Partition function of an Ising spin glass on a wheel of 11 spokes

Spins σ = ±1 on sites a to l have H = −ΣJσσ′ over 22 bonds.
J = 1: ab, ad, ae, af, ag, ah, ai, aj, bl, cd, ef, hi, ij, jk
J = −1: ac, ak, al, bc, de, fg, gh, kl
Bound ln Z at kT = 2.

Bounds are rounded outwards (lower ones down, upper ones up), and the gaps between them come from the printed numbers.

As a trial state, keep only the tree ac, af, ai, bc, de, ef, gh, hi, ij, jk, kl. Correlations multiply along it, with t = tanh(1/2) = 0.4621, so the other bonds' J⟨σσ⟩ are: ab via c, t²; ad via fe, −t³; ae via f, t²; ag via ih, −t³; ah via i, t²; aj via i, t²; ak via ij, −t³; al via ijk, t⁴; bl via caijk, −t⁶; cd via afe, t⁴; fg via aih, t⁴. Gibbs–Bogoliubov adds (4t² − 3t³ + 3t⁴ − t⁶)/T to 12 ln 2 + 11 ln cosh(1/2), so ln Z ≥ 9.981. Retuning the tree's correlations gives 10.213, with ai moving most, to 0.79.

If a random tree contains each bond with probability ρ, then H is the mean of tree models with couplings J/ρ, and convexity bounds ln Z from above. With the two trees
ab, ac, ad, ae, af, aj, bl, gh, hi, ij, kl
ag, ah, ai, ak, al, bc, cd, de, ef, fg, jk
equally likely, ln Z ≤ 12 ln 2 + 11 ln cosh(1) ≤ 13.090. Over all 39,601 spanning trees, ρ is the effective resistance: 89/199 on ab, ac, ad, ae, af, ag, ah, ai, aj, ak, al; 110/199 on bc, bl, cd, de, ef, fg, gh, hi, ij, jk, kl. That gives 13.116.

Any n sites can hold Σρ ≤ n − 1, and within that limit the best ρ evens out |J|/ρ. The densest part is the whole graph, with Σ|J| = 22 for eleven tree bonds. So ln Z ≤ 12 ln 2 + 11 ln cosh(1) ≤ 13.090, whatever the signs.

Splitting Z by the relative signs of some spins merges them into one, which feels the sum of their fields. Each line bounds one branch's ln Z with its own best ρ, after any constant ΣJσσ′/T among the merged spins.
a = d: field b + f + g + h + i + j − k − l; 1/2 + 11 ln 2 + 8 ln cosh(15/16) + 2 ln cosh(1/2) ≤ 11.4611
a = −d: field b − 2c + 2e + f + g + h + i + j − k − l; −1/2 + 11 ln 2 + 10 ln cosh(21/20) ≤ 11.8484
a = d = k: field b + f + g + h + i + 2j − 2l; 10 ln 2 + 7 ln cosh(1) + 2 ln cosh(1/2) ≤ 10.2082
a = d = −k: field b + f + g + h + i; 1 + 10 ln 2 + 4 ln cosh(7/8) + 5 ln cosh(1/2) ≤ 9.9004
a = −d = k: field b − 2c + 2e + f + g + h + i + 2j − 2l; −1 + 10 ln 2 + 3 ln cosh(7/6) + 6 ln cosh(13/12) ≤ 10.6216
a = −d = −k: field b − 2c + 2e + f + g + h + i; 10 ln 2 + 7 ln cosh(1) + 2 ln cosh(1/2) ≤ 10.2082
a = d = k = g: field b + i + 2j − 2l; 1/2 + 9 ln 2 + 4 ln cosh(1) + 3 ln cosh(1/2) ≤ 8.8338
a = d = k = −g: field b + 2f + 2h + i + 2j − 2l; −1/2 + 9 ln 2 + 3 ln cosh(7/6) + 3 ln cosh(1) + 2 ln cosh(1/2) ≤ 8.9782
a = d = −k = g: field b + i; 3/2 + 9 ln 2 + 7 ln cosh(1/2) ≤ 8.5792
a = d = −k = −g: field b + 2f + 2h + i; 1/2 + 9 ln 2 + 3 ln cosh(1) + 5 ln cosh(1/2) ≤ 8.6403
a = −d = k = g: field b − 2c + 2e + i + 2j − 2l; −1/2 + 9 ln 2 + 3 ln cosh(7/6) + 3 ln cosh(1) + 2 ln cosh(1/2) ≤ 8.9782
a = −d = k = −g: field b − 2c + 2e + 2f + 2h + i + 2j − 2l; −3/2 + 9 ln 2 + 2 ln cosh(5/4) + 6 ln cosh(7/6) ≤ 9.4063
a = −d = −k = g: field b − 2c + 2e + i; 1/2 + 9 ln 2 + 3 ln cosh(1) + 5 ln cosh(1/2) ≤ 8.6403
a = −d = −k = −g: field b − 2c + 2e + 2f + 2h + i; −1/2 + 9 ln 2 + 2 ln cosh(5/4) + 4 ln cosh(1) + 2 ln cosh(1/2) ≤ 8.9852
The table sums Z over these branches and those of further splits, giving each its own retuned tree for the lower bound. The spins are picked greedily for the upper bound, in an untimed search. Gaps are relative to ln Z − 12 ln 2, which by enumeration is 2.341.
spins merged | ln Z ≥ | ln Z ≤ | gap | time
ad | 10.336 | 12.367 | 87% | 0.09 s
adk | 10.505 | 11.655 | 49% | 0.2 s
adkg | 10.609 | 10.994 | 16% | 0.3 s
adkgb | 10.639 | 10.720 | 3.5% | 0.4 s
adkgbi | 10.655 | 10.673 | 0.77% | 0.3 s
adkgbie | 10.658 | 10.659 | 0.043% | 0.1 s

Of eleven rings of 3 bonds, abl, acd, ade, afg, agh, ajk and akl are frustrated; of eleven rings of 4 bonds, abcd, acbl, adef, aefg, aghi and aijk are frustrated. Enumeration gives the levels −14 (×4), −12 (×18), −10 (×58), −8 (×164), … and ln Z = 10.659. Bethe's choice ρ = 1 gives 10.960, which the bounds already show to be too high. At other temperatures, without branching, ln Z is bounded as follows.
T | tree ≥ | exact | reweighted ≤
8 | 8.41 | 8.48 | 8.66
4 | 8.72 | 8.95 | 9.64
1 | 15.85 | 16.09 | 22.90
1/2 | 29.44 | 29.47 | 44.70